When do the charges 2 and −3 bind the state (1,1,0)?

An electron in ℝ³ has H = −½Δ − 2/r_A + 3/r_B in atomic units, with A and B fixed R apart. In ξ = (r_A+r_B)/R and η = (r_B−r_A)/R, that state has axial angular momentum m = 0, one node in ξ and one node in η. We enclose the critical distance R* beyond which its energy E is negative.

Bounds are rounded outwards (lower ones down, upper ones up). Gaps and percentages come from the printed bounds, and the last table's shares are rounded down.

Far apart it is A's n = 3 parabolic state with n₁ = 1 and n₂ = 1, and E ≈ −2/9 + 3/R, whose first two terms cancel at R = 13.5. By scaling, a level once bound stays so as R grows. At zero energy, 2r_Ar_B·H splits into X = −∂(ξ²−1)∂ + Rξ and Y = −∂(1−η²)∂ − 5Rη. The state is bound exactly when X's second eigenvalue α and Y's second β have α + β < 0.
Put κ² = 2R and x = κ(ξ−1). Expand in Laguerre functions, f = e^(−x/2) Σ cₖLₖ(x). X is the diagonal κ(2k+1) + κ²/2 + ¼, plus D†D with D = x d/dx + ½. D†D is a sum of squares, Σ ¼[k·cₖ₋₁ − (k+1)cₖ₊₁]². On series Σ (2l+1)uₗPₗ(η) of Legendre polynomials, Y has the form Σ [(2l+1)(l²+l−5R)uₗ² + 5R(l+1)(uₗ−uₗ₊₁)²]. Dropping squares lowers every eigenvalue, setting coefficients to zero raises it, and the negative pivots of Gaussian elimination count a form's negative eigenvalues. Forms are shown rounded, but their pivots come from the exact ones.

Take κ = 4.8, so R = 11.52, and drop the squares that reach k ≥ 4 or l ≥ 9. X − 27.1 leaves a tail ≥ 27.8 and
−10.53c₀² − 0.93c₁² + 8.67c₂² + 18.27c₃² + 0.25c₁² + 0.25(c₀ − 2c₂)² + 0.25(2c₁ − 3c₃)²,
with the pivots −10.3 (c₀), 0.320 (c₁), 9.69 (c₂), 13.5 (c₃), so α ≥ 27.1. Y + 27.1 leaves a tail ≥ 59.5 and this matrix:
l | diagonal | to l+1 | pivot
0 | 27.1 | −57.6 | 27.1
1 | 87.3 | −115.2 | −35.1
2 | 165.5 | −172.8 | 543
3 | 273.7 | −230.4 | 219
4 | 423.9 | −288 | 181
5 | 628.1 | −345.6 | 170
6 | 898.3 | −403.2 | 197
7 | 1247 | −460.8 | 423
8 | 1166 | – | 664
With one negative pivot, β ≥ −27.1, so R* ≥ 11.52.

Take κ = 4.9, so R = 12.005, and zero the coefficients with k ≥ 4 or l ≥ 9. X − 28.5 leaves the form
−11.35c₀² − 1.545c₁² + 8.255c₂² + 18.06c₃² + 0.25c₁² + 0.25(c₀ − 2c₂)² + 0.25(2c₁ − 3c₃)² + 0.25(3c₂)² + 0.25(4c₃)²,
with the pivots −11.1 (c₀), −0.295 (c₁), 11.5 (c₂), 31.9 (c₃), so α < 28.5. Y + 28.5 leaves this matrix:
l | diagonal | to l+1 | pivot
0 | 28.5 | −60.03 | 28.5
1 | 91.5 | −120.1 | −34.9
2 | 172.5 | −180.1 | 585
3 | 283.5 | −240.1 | 228
4 | 436.5 | −300.1 | 184
5 | 643.5 | −360.2 | 153
6 | 916.5 | −420.2 | 70.5
7 | 1268 | −480.2 | −1238
8 | 1709 | – | 1895
With 2 negative pivots, β < −28.5, so R* < 12.005.

With R tuned, longer cuts close in on R*:
Laguerre terms | Legendre terms | R* ≥ | R* < | gap/R* | time
3 | 3 | 5.64 | none | – | 4 ms
3 | 5 | 8.9 | 16.5 | 65% | 6 ms
3 | 7 | 10.7 | 12.0 | 11% | 6 ms
4 | 9 | 11.687 | 11.708 | 0.18% | 6 ms
6 | 11 | 11.70426 | 11.70449 | 0.0020% | 8 ms
9 | 11 | 11.704425 | 11.704466 | 0.00035% | 10 ms
9 | 13 | 11.7044546 | 11.7044604 | 5.0×10⁻⁵% | 10 ms
The estimate 13.5 was 15% too large.

Past 11.7, separation at E < 0 encloses the energy:
R | E | share of −2/9, at least | large-R series
13 | [−0.0158, −0.0157] | 7.0% | 0.00855
15 | [−0.0375, −0.0374] | 16% | −0.0222
19 | [−0.0714, −0.0713] | 32% | −0.0643
23 | [−0.0956, −0.0955] | 42% | −0.0918
35 | [−0.138, −0.137] | 61% | −0.137
59 | [−0.172, −0.171] | 76% | −0.171